Weighted clusters for the spin-1 XXZ model with single-ion anisotropy on the frustrated bilayer triangular lattice, J = (1, 1, 0.5), Δ = 2, D = 1

Spins 1 sit on the infinite frustrated bilayer triangular lattice. Its 2D cell has two sites (A1, A2), and A1(1,0) is A1 shifted by (1,0) cells. Each cell's 13 bonds form three symmetry classes:
class 1, J₁ = 1: A1–A1(1,0), A1–A1(0,1), A1–A1(1,−1), A2–A2(1,0), A2–A2(0,1), A2–A2(1,−1) (in a layer, making separate nets)
class 2, J₂ = 1: A1–A2 (rungs, making dimers)
class 3, J₃ = 0.5: A1–A2(1,0), A1–A2(−1,0), A1–A2(0,1), A1–A2(0,−1), A1–A2(1,−1), A1–A2(−1,1) (diagonals between the layers, making a connected net)
H = Σ J (SˣᵢSˣⱼ + SʸᵢSʸⱼ + Δ SᶻᵢSᶻⱼ) + D Σ (Sᶻᵢ)² counts each bond once, with Δ = 2, D = 1 and ħ = 1. Bound the ground-state energy per site, e.

Bounds are rounded outwards (lower ones down, upper ones up), and the levels in the term-by-term sum down. Gaps and percentages come from the printed numbers.

Let t₁, t₂, t₃ be the means of ⟨SˣSˣ + SʸSʸ⟩ over each class, z₁, z₂, z₃ those of ⟨SᶻSᶻ⟩ over each class and q that of ⟨(Sᶻ)²⟩ over the sites. Then e = 3t₁ + 0.5 t₂ + 1.5 t₃ + 6z₁ + z₂ + 3z₃ + q. One bond splits by its total Sᶻ, with levels −1 ± √3, −2, −1, 1, 2 in classes 1 and 2; −0.5 ± √0.75, −1, −0.5, 0.5, 1 in class 3. (Sᶻ)² is 0 or 1. Term by term, e ≥ −(7/2) × 2.7321 − 3 × 1.3661 > −13.6607.

Any state bounds e from above. These repeat a unit along the given cell vectors, perhaps with commuting or disjoint gates on top, so that interval arithmetic can evaluate them on the infinite lattice.
optimized unit | repeated by | e ≤
six unentangled spins | (1,1) (1,−2) | −1.9370
one 10-site and one 8-site cluster | (4,−5) (1,1) | −2.0586
one 10-site and one 8-site cluster joined by six 3-site gates | (4,−5) (1,1) | −2.1487

For Anderson's cluster bound, spread one cell's total couplings, 6 for t₁, 1 for t₂, 3 for t₃, 12 for z₁, 2 for z₂, 6 for z₃ and 2 for q, over the matching terms in a cluster, to make an operator W. Averaged over its symmetry copies, ⟨W⟩ = 2e in the ground state, so e ≥ λ/2 for its lowest eigenvalue λ. The weights can be tuned, and other terms added with weights that cancel over equivalent places, since neither changes that average. These are five of 31 clusters tried with tuned weights, each the best trade-off of bound and simplicity in its size range, except III, picked as a weaker contrast:
I, a tetrahedron: A1, A2, A2(1,0), A2(0,1)
II, A1 with four of its 13 neighbours: A1, A1(−1,0), A2, A1(0,−1), A1(−1,1)
III, a 6-site simplex: A1, A2, A1(1,0), A1(0,1), A2(1,0), A2(0,1)
IV, a 5-site simplex with two of its 19 neighbours: A1, A2, A1(1,0), A2(1,0), A2(0,1), A2(1,1), A2(−1,1)
V, a class-1 triangle with six of its 21 neighbours: A1, A1(1,0), A1(0,1), A2, A2(1,0), A2(0,1), A1(1,1), A1(1,−1), A1(−1,1)

The table has certified lower bounds on e, with the number of free weights in brackets. The gap is from a row's best bound to the best trial state's energy, relative to 2.8154, that state's depth below the infinite-temperature energy 2/3.
cluster | sites | bonds by class | equal weights | tuned weights | added pair terms | added three-site terms | gap | seconds
I | 4 | 3+1+2 | −4.3838 | −3.8035 (4) | −3.8035 (5) | −3.8035 (7) | 59% | 0.3
II | 5 | 5+1+3 | −3.9724 | −3.3448 (9) | −3.3403 (12) | −3.2891 (30) | 41% | 0.8
III | 6 | 6+3+6 | −3.4441 | none free | none free | none free | 46% | 0.3
IV | 7 | 8+2+6 | −4.0531 | −2.8122 (15) | −2.8025 (21) | −2.7620 (90) | 22% | 7
V | 9 | 12+3+12 | −2.9094 | −2.7374 (8) | −2.7370 (11) | not run | 21% | 12
On V, tuned weights close 23% of the gap from −2.9094 and added pair terms 0.053%. The 5 sites of II beat the 6 of III by 0.155.

Number the sites of II from 1 to 5. Each row's terms share its weight evenly.
for | terms | equal weight | mean in a ground state of that W | tuned weight
t₁ | 1–2 | 1.2 | 0.503 | 1.63
t₁ | 1–4, 1–5 | 2.4 | −0.621 | 1.74
t₁ | 2–4, 2–5 | 2.4 | −0.621 | 2.63
t₂ | 1–3 | 1 | −0.447 | 1
t₃ | 2–3 | 1 | −0.447 | 1.48
t₃ | 3–4, 3–5 | 2 | −0.273 | 1.52
z₁ | 1–2 | 2.4 | 0.496 | 3.67
z₁ | 1–4, 1–5 | 4.8 | −0.601 | 3.5
z₁ | 2–4, 2–5 | 4.8 | −0.601 | 4.83
z₂ | 1–3 | 2 | −0.050 | 2
z₃ | 2–3 | 2 | −0.050 | 3.06
z₃ | 3–4, 3–5 | 4 | −0.197 | 2.94
q | 1 | 0.4 | 0.756 | 0.49
q | 2 | 0.4 | 0.756 | 0.42
q | 3 | 0.4 | 0.493 | 0.42
q | 4, 5 | 0.8 | 0.796 | 0.67
Equal weights let z₁ be −0.601 on 1–4 but 0.496 on the equivalent 1–2. Tuning gives these two terms the weights 1.8 and 3.7, and both means become −0.277 in a mixture of the tuned W's lowest states. For total Sᶻ = 0, 1, 2, 3, 4, W's lowest levels are −6.6898, −6.6908, −5.4587, −2.1235, 8.8403, and no other sector goes below the least of them. With these rounded weights, interval Cholesky factorization proves W ≥ −6.6908, so e ≥ −3.3454. The table's −3.3448 comes from a separate certificate, with the weights tuned to seven decimals.

That optimum still tells apart operators that the lattice makes equivalent. Added terms equalize the set below, the best of up to four tried, using two of the three further free weights.
added terms | mean beforehand | weight
(Sᶻ₁)²(Sᶻ₂)² | 0.538 | 0.05
(Sᶻ₁)²(Sᶻ₄)², (Sᶻ₁)²(Sᶻ₅)² | 0.578 | 0.579
(Sᶻ₂)²(Sᶻ₄)², (Sᶻ₂)²(Sᶻ₅)² | 0.541 | −0.629
The 16 earlier weights are now 1.602, 1.831, 2.567, 1, 1.467, 1.533, 3.692, 3.474, 4.834, 2, 3.058, 2.942, −0.102, 1.118, 0.321, 0.663. With this rounding, W ≥ −6.6809, so e ≥ −3.3405, a gain of 0.0049. The table's −3.3403 comes from a separate certificate, with all twelve free weights tuned to seven decimals.

The best lower bound is the table's entry for V with added pair terms, whose certificate isn't printed. So −2.7370 ≤ e ≤ −2.1487, which is 0.2117 to 0.8000 below the unentangled state's −1.9370.
uncertified mean | optimum of cluster V | best trial state | difference × coefficient in e
t₁ | −0.4028 | −0.2798 | 0.3690
t₂ | 0.5171 | 0.4189 | −0.0491
t₃ | −0.3551 | −0.2049 | 0.2253
z₁ | −0.2719 | −0.2795 | −0.0456
z₂ | 0.4293 | 0.5073 | 0.0780
z₃ | −0.2520 | −0.2593 | −0.0219
q | 0.7039 | 0.7363 | 0.0324
The last column adds up to 0.5881, which differs from cluster V's gap of 0.5883 owing to rounding.

Retuning cluster IV, without added terms, at other values of D gives these bounds, beside some of its uncertified means:
D | e ≥ | q
0.25 | −3.3801 | 0.78
0.5 | −3.1867 | 0.77
0.75 | −2.9974 | 0.75
1.25 | −2.6311 | 0.72
1.5 | −2.4540 | 0.70
2 | −2.1135 | 0.66
Used as a trial state at another D, the original ground state has energy e + (q)(D − 1), which can't be below that row's bound. Since e ≤ −2.1487, D = 2 gives q ≥ (−2.1135 + 2.1487)/1 ≥ 0.035.